Shifting the density of three strictly correlated atoms on 6 sites of a square lattice

A finite lattice model has three atoms, at most one per site. The sites are A (0,0), B (1,0), C (0,1), D (1,1), E (0,2), F (1,2):

  A B
  C D
  E F

The soft-core pair energy 100/(1 + r⁶/27) is rounded to w = 96, 77, 30, 18 at squared distances r² = 1, 2, 4, 5. For 0 ≤ x ≤ 1 the mean occupations are ρ = A 0.6, B 1 − x, C 0.6, D x, E 0.5, F 0.3. A plan is a mixture of configurations (lists of occupied sites) with these means, and V(x) is the least mean repulsion of any plan.

The pair energies are
   B  C  D  E  F
A 96 96 77 30 18
B    77 96 18 30
C       96 96 77
D          77 96
E             96

Lower bounds. For a potential u on the sites, let c be the least of repulsion minus summed u over the 20 configurations. Averaging over a plan gives V(x) ≥ c + Σ u_i ρ_i(x), a line of slope u_D − u_B. Each u below is optimal at the stated x, and a configuration that attains c is in brackets.
1. At x = 0, u = (85, 78, 132, 78, 7, 0) has c = 269 − 295 = −26 (ABC) and Σuρ = 211.7, so V ≥ 185.7.
2. At x = 1, u = (7, 0, 92, 85, 7, 7) has c = 269 − 184 = 85 (ACD) and Σuρ = 65 + 85x, so V ≥ 150 + 85x.
3. Lines 1 and 2 cross at x = 0.42, where u = (45, 45, 92, 85, 7, 0) has c = 144 − 97 = 47 (ABE) and Σuρ = 130.7 + 40x, so V ≥ 177.7 + 40x.
4. Lines 2 and 3 cross at x ≈ 0.62, where u = (7, 0, 92, 78, 7, 0) has c = 269 − 177 = 92 (ACD) and Σuρ = 62.9 + 78x, so V ≥ 154.9 + 78x.

Upper bounds. At both ends, and wherever the highest line changes, a plan attains it:
x = 0: 0.4 ABE + 0.3 BCF + 0.2 ABC + 0.1 BCE costs 0.4·144 + 0.3·184 + 0.2·269 + 0.1·191 = 185.7.
Lines 1 and 3, x = 8/40 = 0.2: 0.4 ABE + 0.3 BCF + 0.2 ACD + 0.1 BCE costs 0.4·144 + 0.3·184 + 0.2·269 + 0.1·191 = 185.7.
Lines 3 and 4, x = 22.8/38 = 0.6: 0.4 ADE + 0.3 BCF + 0.2 ACD + 0.1 BCE costs 0.4·184 + 0.3·184 + 0.2·269 + 0.1·191 = 201.7.
Lines 4 and 2, x = 4.9/7 = 0.7: 0.4 ADE + 0.3 BCF + 0.2 ACD + 0.1 CDE costs 0.4·184 + 0.3·184 + 0.2·269 + 0.1·269 = 209.5.
x = 1: 0.4 ADE + 0.3 CDF + 0.2 ACD + 0.1 CDE costs 0.4·184 + 0.3·269 + 0.2·269 + 0.1·269 = 235.
Mixing neighbouring plans attains it in between, so V is exact throughout. Its greatest sag below its end-to-end chord is 13.58, and relative to that the largest gap was 65% with 2 lines and 4.4% with 3.

At a kink two potentials are optimal, so their difference stops a combination of counts n from fluctuating:
x | slope | in every optimal plan
0.2 | 0 → 40 | 47n(D) + 40n(EF) + 7n(B) = 47, and also n(ABC) = 2
0.6 | 40 → 78 | 45n(B) + 38n(A) + 7n(D) = 45, and also n(AB) = 1
0.7 | 78 → 85 | n(DF) = 1
For any bias b between 0 and 40, V(x) − bx is least at x = 0.2.